Anticommuting sets for the XY model in a field on an open chain of three sites

Each site has a spin ½ with Pauli matrices X, Y, Z, and a string is a product of these. Enclose the lowest eigenvalue E₀ of
  (a) H = 2X₁X₂ + 2X₂X₃ + 2Y₁Y₂ + 2Y₂Y₃ − X₁ − X₂ − X₃
  (b) H = X₁X₂ + X₂X₃ + 2Y₁Y₂ + 2Y₂Y₃ − 2Z₁ − 2Z₂ − 2Z₃
  (c) H = −4X₁X₂ − 4X₂X₃ − Y₁Y₂ − Y₂Y₃ − Z₁ − Z₂ − Z₃

Bounds are rounded outwards (lower ones down, upper ones up). Percentages come from the rounded numbers as printed.

(a) Giving each term its own lowest eigenvalue, E₀ ≥ −11. These terms anticommute:
  X₁X₂ with Y₂Y₃
  X₂X₃ with Y₁Y₂
  Y₁Y₂ with X₁, X₂
  Y₂Y₃ with X₂, X₃
A sum Σ aP of mutually anticommuting strings squares to Σ a², so it is at least −√(Σ a²). Splitting the terms into such groups,
  2X₁X₂ + 2Y₂Y₃ ≥ −√(4 + 4) = −2√2
  2Y₁Y₂ + 2X₂X₃ ≥ −√(4 + 4) = −2√2
  −X₁ − X₂ − X₃ ≥ −3 (term by term)
and E₀ ≥ −3 − 4√2 ≥ −8.6569.

Putting a = ⟨P⟩ gives Σ⟨P⟩² ≤ 1 on any such set. These inequalities can be added with weights, even where the sets overlap. The weighted sets
  2 × {Y₁Y₂, X₁}
  1 × {Y₁Y₂, X₂}
  4 × {X₂X₃, Y₁Y₂}
  4 × {X₁X₂, Y₂Y₃}
  1 × {Y₂Y₃, X₂}
  2 × {Y₂Y₃, X₃}
add up to 4⟨X₁X₂⟩² + 4⟨X₂X₃⟩² + 7⟨Y₁Y₂⟩² + 7⟨Y₂Y₃⟩² + 2⟨X₁⟩² + 2⟨X₂⟩² + 2⟨X₃⟩² ≤ 14. By Cauchy–Schwarz, with each squared coupling divided by its coefficient in that sum,
  ⟨H⟩² ≤ 14·(4/4 + 4/4 + 4/7 + 4/7 + 1/2 + 1/2 + 1/2) = 65,
so E₀ ≥ −√65 ≥ −8.0623.

For an upper bound, take the state (unnormalized, with Z = 1 on ↑):
  2|↑↑↓⟩ − 3|↑↓↑⟩ − 2|↑↓↓⟩ + 2|↓↑↑⟩ + 3|↓↑↓⟩ − 2|↓↓↑⟩ on sites 1, 2 and 3, with ⟨X₁⟩ = ⟨X₃⟩ = 12/17, ⟨X₂⟩ = −8/17, ⟨X₁X₂⟩ = ⟨Y₁Y₂⟩ = ⟨X₂X₃⟩ = ⟨Y₂Y₃⟩ = −12/17
This gives ⟨H⟩ = 2·(−12/17) + 2·(−12/17) + 2·(−12/17) + 2·(−12/17) − 12/17 + 8/17 − 12/17 = −112/17 ≤ −6.5882.

Hence −8.0623 ≤ E₀ ≤ −6.5882, a gap of 22% of the trial energy's depth below the spectrum's mean (at 0). Numerically (uncertified) E₀ ≈ −6.5972, so the lower bound has over 99% of the slack. In the numerical ground state the sets have Σ⟨P⟩² ≈ 1.00, 0.72, 1.00, 1.00, 0.72, 1.00. Equality in the bound would need, among other things, ⟨X₂⟩ ≈ 0.87, ⟨X₁X₂⟩ ≈ −0.87 and ⟨X₂X₃⟩ ≈ −0.87, where that state has −0.52, −0.74 and −0.74.

(b) Term by term, E₀ ≥ −12. These terms anticommute:
  X₁X₂ with Y₂Y₃, Z₁, Z₂
  X₂X₃ with Y₁Y₂, Z₂, Z₃
  Y₁Y₂ with Z₁, Z₂
  Y₂Y₃ with Z₂, Z₃
Grouping the terms,
  −2Z₁ + X₁X₂ ≥ −√(4 + 1) = −√5
  −2Z₂ + 2Y₁Y₂ + X₂X₃ ≥ −√(4 + 4 + 1) = −3
  −2Z₃ + 2Y₂Y₃ ≥ −√(4 + 4) = −2√2
and E₀ ≥ −3 − 2√2 − √5 ≥ −8.0645.

The weighted sets
  1 × {X₁X₂, Z₁}
  3 × {Y₁Y₂, Z₁}
  3 × {X₂X₃, Y₁Y₂, Z₂}
  2 × {X₁X₂, Y₂Y₃, Z₂}
  4 × {Y₂Y₃, Z₃}
add up to 3⟨X₁X₂⟩² + 3⟨X₂X₃⟩² + 6⟨Y₁Y₂⟩² + 6⟨Y₂Y₃⟩² + 4⟨Z₁⟩² + 5⟨Z₂⟩² + 4⟨Z₃⟩² ≤ 13. By Cauchy–Schwarz,
  ⟨H⟩² ≤ 13·(1/3 + 1/3 + 4/6 + 4/6 + 4/4 + 4/5 + 4/4) = 312/5,
so E₀ ≥ −7.8994.

For an upper bound, take the state:
  6|↑↑↑⟩ + |↑↓↓⟩ − |↓↑↓⟩ + |↓↓↑⟩ on sites 1, 2 and 3, with ⟨Z₁⟩ = ⟨Z₂⟩ = ⟨Z₃⟩ = 35/39, ⟨X₁X₂⟩ = ⟨X₂X₃⟩ = 10/39, ⟨Y₁Y₂⟩ = ⟨Y₂Y₃⟩ = −14/39
This gives ⟨H⟩ = 10/39 + 10/39 + 2·(−14/39) + 2·(−14/39) − 2·(35/39) − 2·(35/39) − 2·(35/39) = −82/13 ≤ −6.3076.

Hence −7.8994 ≤ E₀ ≤ −6.3076, a gap of 25% of the trial energy's depth below the spectrum's mean (at 0). Numerically E₀ ≈ −6.3246, so the lower bound has 99% of the slack.

(c) Term by term, E₀ ≥ −13. Grouping the terms,
  −Z₁ − 4X₁X₂ ≥ −√(1 + 16) = −√17
  −Z₂ − Y₁Y₂ − 4X₂X₃ ≥ −√(1 + 1 + 16) = −3√2
  −Z₃ − Y₂Y₃ ≥ −√(1 + 1) = −√2
and E₀ ≥ −4√2 − √17 ≥ −9.7800.

The weighted sets
  1 × {X₁X₂, Z₁}
  1 × {X₂X₃, Y₁Y₂, Z₂}
  1 × {X₂X₃, Z₃}
  1 × {X₁X₂, Y₂Y₃, Z₂}
add up to 2⟨X₁X₂⟩² + 2⟨X₂X₃⟩² + ⟨Y₁Y₂⟩² + ⟨Y₂Y₃⟩² + ⟨Z₁⟩² + 2⟨Z₂⟩² + ⟨Z₃⟩² ≤ 4. By Cauchy–Schwarz,
  ⟨H⟩² ≤ 4·(16/2 + 16/2 + 1 + 1 + 1 + 1/2 + 1) = 82,
so E₀ ≥ −√82 ≥ −9.0554.

For an upper bound, take the state:
  4|↑↑↓⟩ + 5|↑↓↑⟩ + 4|↓↑↑⟩ + 2|↓↓↓⟩ on sites 1, 2 and 3, with ⟨Z₁⟩ = ⟨Z₃⟩ = 21/61, ⟨Z₂⟩ = 3/61, ⟨X₁X₂⟩ = ⟨X₂X₃⟩ = 56/61, ⟨Y₁Y₂⟩ = ⟨Y₂Y₃⟩ = 24/61
This gives ⟨H⟩ = −4·(56/61) − 4·(56/61) − 24/61 − 24/61 − 21/61 − 3/61 − 21/61 = −541/61 ≤ −8.8688.

Hence −9.0554 ≤ E₀ ≤ −8.8688, a gap of 2.1% of the trial energy's depth below the spectrum's mean (at 0). Numerically E₀ ≈ −8.8698, so the lower bound has over 99% of the slack. In the ground state the sets have Σ⟨P⟩² ≈ 0.97, 1.00, 0.97, 1.00. Equality in the bound would need, among other things, ⟨Z₂⟩ ≈ 0.22, ⟨Z₁⟩ ≈ 0.44 and ⟨Z₃⟩ ≈ 0.44, where that state has 0.03, 0.35 and 0.35.